CH₃⁸⁺ as two crossed pairs: a lower bound from the local energy, built term by term

An electron moves around these fixed nuclei, with positions (x, y, z) in bohr:
  1: charge 6 at (0.005, 0, 0.007)
  2: charge 1 at (−0.295, 0.3, −0.715)
  3: charge 1 at (−0.295, −0.3, −0.715)
  4: charge 1 at (−0.595, 0, 0.007)
E is the ground-state energy. In atomic units, without the constant repulsion between the nuclei, H = −∇²/2 + V, where V is the sum over the nuclei of −(charge)/(distance from the nucleus). Write Δ for ∇².
A variational calculation with many Gaussians gives E ≈ −22.086 (computed). The task is to prove a lower bound without a basis set.

Terms that are alike share a coefficient, and are written as sums:
  Σ is over all the nuclei
  Σ_A is over nucleus 1
  Σ_B is over nuclei 2 and 3
  Σ_C is over nucleus 4
  Σ_K is over the pair (1, 4), 0.60 apart
  Σ_L is over the pair (2, 3), 0.60 apart
  Σ_M is over the pairs (1, 2) and (1, 3), 0.84 apart
  Σ_N is over the pairs (2, 4) and (3, 4), 0.84 apart
  Σ_T is over the triple (1, 2, 3)
Inside a sum, a, b and d are the electron's distances from the first, second and third nucleus. So |∇a| = 1 and Δa = 2/a, and c = ∇a·∇b is the cosine of the angle between the directions to the two nuclei. Also r² = x² + y² + z².

The local energy of φ = exp(−S) is
  W = Hφ/φ = V + ΔS/2 − |∇S|²/2.
For any state ψ, integration by parts gives ⟨ψ|H − W|ψ⟩ = ∫|∇ψ − ψ∇φ/φ|²/2 ≥ 0, so E ≥ inf W (Barta's inequality). Here S must be finite inside the region. It may have cusps, but no kink across a surface, which would add a delta function to W. W is concave in the coefficients of S, so optimizing them is a convex problem with one constraint for each configuration, and only a few constraints are active. Adding a multiple of f to S changes W at the rate Δf/2 − ∇S·∇f. It can raise the best bound by at most its coefficient times the sum of these rates, weighted by the active constraints' Lagrange multipliers. Limits are for ε → 0⁺. Where W diverges, the constraint is that its leading coefficient is not negative, and the rates are those of that coefficient. The rates use the printed coefficients. Multipliers and optimized values are only computed. The multipliers add up to 1, apart from those where W diverges, and negligible ones are left out. “Proved” means that W ≥ the bound was verified for all configurations by interval arithmetic on boxes, with 1/r as a coordinate far away, and with each pole bounded through its coefficient. Proved bounds are rounded down, and the gaps and their percentages come from the bounds and E as printed.

Start with S = α Σ_A(a) + β Σ_B(a) + γ Σ_C(a), a product of orbitals on all the nuclei. W's poles at the nuclei must not be negative, so α ≥ 6, β ≥ 1 and γ ≥ 1. But far away all the ∇a are parallel, so |∇S|² tends to at least 81, and the best bound is only −81/2. S needs each cusp only near its own nucleus.

Each new term comes from a scan of simple ones, with additive constants sized from the variational calculation. Every candidate in turn is added, with all the coefficients roughly optimized, and one is picked by how close its bound comes to the computed E, with a penalty for a long formula. The other candidates shown are sampled afterwards, favouring those that gain, but leaving out any that beat it or nearly tie. Pairs of the candidates shown are tried too, though some may be skipped. A pair is kept only if it looks clearly better than those tried that include the term picked and have no tiny coefficient. The search also tries dropping a term that it added earlier. These tries are reported only when they are adopted.

Round 1. About 310 candidates are tried for a term δf, including these:
  f = Σ_A(1/(0.01 + a²)), Δf = Σ_A(8a²/(0.01 + a²)³ − 6/(0.01 + a²)²).
  f = Σ_L(1/(a + b)), Δf = Σ_L(−2/(a(a + b)²) − 2/(b(a + b)²) + 4(1 + c)/(a + b)³).
  f = (x³ − 3xy²)/(0.05 + r²)³, Δf = −54x³/(0.05 + r²)⁴ + 162xy²/(0.05 + r²)⁴ + 48r²x³/(0.05 + r²)⁵ − 144r²xy²/(0.05 + r²)⁵.
  f = ln(10 Σ_A(exp(−3a)) + Σ_B(exp(−3a)) + Σ_C(exp(−3a))).
  f = ln(Σ(exp(−5a))), for which, with m for the sum, ∇m = Σ((−5 exp(−5a))∇a), Δm = Σ((25 − 10/a) exp(−5a)) and Δf = Δm/m − |∇m|²/m².
  f = Σ_K(1/(a² + b²)), Δf = Σ_K(−12/(a² + b²)² + 8a²/(a² + b²)³ + 8b²/(a² + b²)³ + 16abc/(a² + b²)³).
With all the coefficients optimized again:
  f | best δ | bound
  Σ_A(1/(0.01 + a²)) | no gain (meaning under about 1% of what is left to gain)
  Σ_L(1/(a + b)) | −0.12 | −35.82
  (x³ − 3xy²)/(0.05 + r²)³ | no gain
  ln(10 Σ_A(exp(−3a)) + Σ_B(exp(−3a)) + Σ_C(exp(−3a))) | −0.91 | −22.30
  ln(Σ(exp(−5a))) | −0.23 | −22.55
  Σ_K(1/(a² + b²)) | no gain
Keep ln(10 Σ_A(exp(−3a)) + Σ_B(exp(−3a)) + Σ_C(exp(−3a))), so that S = α Σ_A(a) + β Σ_B(a) + γ Σ_C(a) + δ ln(10 Σ_A(exp(−3a)) + Σ_B(exp(−3a)) + Σ_C(exp(−3a))).
With δ = −0.92, γ = 0.05, β = 0.025 and α = 3.36, E ≥ −22.32 is proved, which leaves a gap of 0.23 to the computed E.
At the optimum, the active constraints are:
  (1) (−0.17, 0.21, −0.09), 0.29 from nucleus 1: multiplier 0.6
  (2) (0.096, 0, 0.058), 0.10 from nucleus 1: multiplier 0.4

Round 2. About 310 candidates are tried for a term ηf, including these:
  f = Σ_K((a − b)²/(a + b)²), Δf = Σ_K(4(a − b)/(a(a + b)²) − 4(a − b)/(b(a + b)²) + 4(1 − c)/(a + b)² − 4(a − b)²/(a(a + b)³) − 4(a − b)²/(b(a + b)³) + 12(1 + c)(a − b)²/(a + b)⁴).
  f = z/(0.05 + r²)², Δf = 24r²z/(0.05 + r²)⁴ − 20z/(0.05 + r²)³.
  f = Σ_M(ln(a + b)), Δf = Σ_M(2/(a(a + b)) + 2/(b(a + b)) − 2(1 + c)/(a + b)²).
  f = ln(Σ(1/(0.1 + a²))), for which, with m for the sum, ∇m = Σ((−2a/(0.1 + a²)²)∇a), Δm = Σ(8a²/(0.1 + a²)³ − 6/(0.1 + a²)²) and Δf = Δm/m − |∇m|²/m².
  f = Σ_A(1/(0.01 + a²)).
  f = x/(0.1 + r²)², Δf = 24r²x/(0.1 + r²)⁴ − 20x/(0.1 + r²)³.
With all the coefficients optimized again:
  f | rates at (1), (2) | weighted sum | best η | bound
  Σ_K((a − b)²/(a + b)²) | 7.6, −2.8 | 3.4 | 0.0080 | −22.289
  z/(0.05 + r²)² | −53, −1900 | −790 | −0.000037 | −22.293
  Σ_M(ln(a + b)) | −0.72, −4.2 | −2.1 | −0.048 | −22.225
  ln(Σ(1/(0.1 + a²))) | 2.8, −6.5 | −0.92 | −0.011 | −22.301
  Σ_A(1/(0.01 + a²)) | 440, 860 | 610 | 0.000022 | −22.300
  x/(0.1 + r²)² | 46, −820 | −300 | −0.00030 | −22.261
Keep Σ_M(ln(a + b)), so that S = α Σ_A(a) + β Σ_B(a) + γ Σ_C(a) + δ ln(10 Σ_A(exp(−3a)) + Σ_B(exp(−3a)) + Σ_C(exp(−3a))) + η Σ_M(ln(a + b)).
With η = −0.05, δ = −0.94, γ = 0.05, β = 0.081 and α = 3.394, E ≥ −22.23 is proved, which leaves a gap of 0.14.
At the optimum, the active constraints are:
  (1) (−0.09, 0, −0.19), 0.22 from nucleus 1: multiplier 0.38
  (2) (−0.11, 0, 0.27), 0.29 from nucleus 1: multiplier 0.31
  (3) (0.08, 0, 0.06), 0.092 from nucleus 1: multiplier 0.29
  (4) (−0.75, 0, −0.01), 0.16 from nucleus 4: multiplier 0.02

Round 3. About 310 candidates are tried for a term ζf, including these:
  f = Σ_T(abd/(a + b + d)³).
  f = Σ_N(a/(a + b)), Δf = Σ_N(2/(a(a + b)) − 2(2 + c)/(a + b)² − 2a/(b(a + b)²) + 4a(1 + c)/(a + b)³).
  f = Σ_K(ln(a + b)), Δf = Σ_K(2/(a(a + b)) + 2/(b(a + b)) − 2(1 + c)/(a + b)²).
  f = Σ_K(1/(a² + b²)).
With all the coefficients optimized again:
  f | rates at (1), (2), (3), (4) | weighted sum | best ζ | bound
  Σ_T(abd/(a + b + d)³) | −0.41, −0.16, 0.29, −0.038 | −0.12 | −0.099 | −22.216
  Σ_N(a/(a + b)) | 3.3, −2.2, 0.79, 0.74 | 0.82 | 0.048 | −22.199
  Σ_K(ln(a + b)) | −0.22, −3.4, −2.0, −7.3 | −1.9 | −0.037 | −22.176
  Σ_K(1/(a² + b²)) | −0.54, 17, 33, 30 | 15 | 0.0013 | −22.209
Keep Σ_K(ln(a + b)), so that S = α Σ_A(a) + β Σ_B(a) + γ Σ_C(a) + δ ln(10 Σ_A(exp(−3a)) + Σ_B(exp(−3a)) + Σ_C(exp(−3a))) + η Σ_M(ln(a + b)) + ζ Σ_K(ln(a + b)).
With ζ = −0.037, η = −0.035, δ = −0.93, γ = 0.1, β = 0.0645 and α = 3.444, E ≥ −22.177 is proved, which leaves a gap of 0.091.
At the optimum, the active constraints are:
  (1) (0.17, 0, 0.11), 0.19 from nucleus 1: multiplier 0.549
  (2) (−0.19, 0, −0.14), 0.24 from nucleus 1: multiplier 0.45
  (3) (−0.81, 0, −0.02), 0.22 from nucleus 4: multiplier 0.001
  (4) (0.005 + ε, 0, 0.007), on nucleus 1: εW → α − 2.9δ + 2.39η + 1.67ζ − 6 (to three digits), multiplier 1.3

Round 4. About 310 candidates are tried for a term κf, including these:
  f = ln(Σ_A(exp(−12a)) + 10 Σ_B(exp(−12a)) + Σ_C(exp(−12a))).
  f = ln(Σ(a)), for which, with m for the sum, ∇m = Σ((1)∇a), Δm = Σ(2/a) and Δf = Δm/m − |∇m|²/m².
  f = Σ_N(1/(a² + b²)), Δf = Σ_N(−12/(a² + b²)² + 8a²/(a² + b²)³ + 8b²/(a² + b²)³ + 16abc/(a² + b²)³).
  f = Σ_C(ln(0.5 + a)), Δf = Σ_C(2/(a(0.5 + a)) − 1/(0.5 + a)²).
  f = ln(Σ_A(exp(−6a)) + Σ_B(exp(−6a)) + 0.5 Σ_C(exp(−6a))).
With all the coefficients optimized again:
  f | rates at (1), (2), (3), (4) | weighted sum | best κ | bound
  ln(Σ_A(exp(−12a)) + 10 Σ_B(exp(−12a)) + Σ_C(exp(−12a))) | 13, 40, 18, −12 | 9.6 | 0.0044 | −22.154
  ln(Σ(a)) | −5.5, 7.1, −4.6, 0.44 | 0.74 | 0.0036 | −22.174
  Σ_N(1/(a² + b²)) | 15, −52, 20, 0 | −15 | −0.00024 | −22.174
  Σ_C(ln(0.5 + a)) | −3.8, 5.2, −3.1, 0 | 0.25 | 0.0074 | −22.175
  ln(Σ_A(exp(−6a)) + Σ_B(exp(−6a)) + 0.5 Σ_C(exp(−6a))) | 7.3, 10, 11, −5.8 | 0.98 | 0.037 | −22.137
Keep ln(Σ_A(exp(−6a)) + Σ_B(exp(−6a)) + 0.5 Σ_C(exp(−6a))), so that S = α Σ_A(a) + β Σ_B(a) + γ Σ_C(a) + δ ln(10 Σ_A(exp(−3a)) + Σ_B(exp(−3a)) + Σ_C(exp(−3a))) + η Σ_M(ln(a + b)) + ζ Σ_K(ln(a + b)) + κ ln(Σ_A(exp(−6a)) + Σ_B(exp(−6a)) + 0.5 Σ_C(exp(−6a))).
With κ = 0.037, ζ = −0.036, η = −0.037, δ = −1.14, γ = 0.087, β = 0.0602 and α = 3.054, E ≥ −22.139 is proved, which leaves a gap of 0.053.
At the optimum, the active constraints are:
  (1) (0.17, 0, 0.1), 0.19 from nucleus 1: multiplier 0.56
  (2) (−0.126, 0, −0.116), 0.18 from nucleus 1: multiplier 0.38
  (3) (−0.39, 0, 0), 0.21 from nucleus 4: multiplier 0.06
  (4) (0.005 + ε, 0, 0.007), on nucleus 1: εW → α − 2.9δ + 2.39η + 1.67ζ − 5.84κ − 6 (to three digits), multiplier 0.72

Round 5. About 300 candidates are tried for a term νf, including these:
  f = Σ_A(ln(0.01 + a²)), Δf = Σ_A(6/(0.01 + a²) − 4a²/(0.01 + a²)²).
  f = Σ_N(ln(0.1 + (a − b)²)), Δf = Σ_N(4(a − b)/(a(0.1 + (a − b)²)) − 4(a − b)/(b(0.1 + (a − b)²)) + 4(1 − c)/(0.1 + (a − b)²) + 8(a − b)²(c − 1)/(0.1 + (a − b)²)²).
  f = Σ_A(1/(0.05 + a²)), Δf = Σ_A(8a²/(0.05 + a²)³ − 6/(0.05 + a²)²).
  f = ln(0.7 Σ_A(exp(−12a)) + Σ_B(exp(−12a)) + Σ_C(exp(−12a))).
With all the coefficients optimized again:
  f | rates at (1), (2), (3), (4) | weighted sum | best ν | bound
  Σ_A(ln(0.01 + a²)) | −20, −14, −18, 0 | −18 | −0.00068 | −22.127
  Σ_N(ln(0.1 + (a − b)²)) | 6.5, 16, −57, 0 | 6.3 | 0.00059 | −22.135
  Σ_A(1/(0.05 + a²)) | 140, 91, 98, 0 | 120 | 0.000099 | −22.128
  ln(0.7 Σ_A(exp(−12a)) + Σ_B(exp(−12a)) + Σ_C(exp(−12a))) | 11, 7.8, −93, −12 | −5.1 | −0.0019 | −22.130
Keep Σ_A(ln(0.01 + a²)), so that S = α Σ_A(a) + β Σ_B(a) + γ Σ_C(a) + δ ln(10 Σ_A(exp(−3a)) + Σ_B(exp(−3a)) + Σ_C(exp(−3a))) + η Σ_M(ln(a + b)) + ζ Σ_K(ln(a + b)) + κ ln(Σ_A(exp(−6a)) + Σ_B(exp(−6a)) + 0.5 Σ_C(exp(−6a))) + ν Σ_A(ln(0.01 + a²)).
With ν = −0.0007, κ = 0.035, ζ = −0.037, η = −0.038, δ = −1.12, γ = 0.09, β = 0.0615 and α = 3.106, E ≥ −22.13 is proved, which leaves a gap of 0.044.

In all, S = 3.106 Σ_A(a) + 0.0615 Σ_B(a) + 0.09 Σ_C(a) − 1.12 ln(10 Σ_A(exp(−3a)) + Σ_B(exp(−3a)) + Σ_C(exp(−3a))) − 0.038 Σ_M(ln(a + b)) − 0.037 Σ_K(ln(a + b)) + 0.035 ln(Σ_A(exp(−6a)) + Σ_B(exp(−6a)) + 0.5 Σ_C(exp(−6a))) − 0.0007 Σ_A(ln(0.01 + a²))
gives E ≥ −22.13. The gap is 0.20% of the binding energy, −E.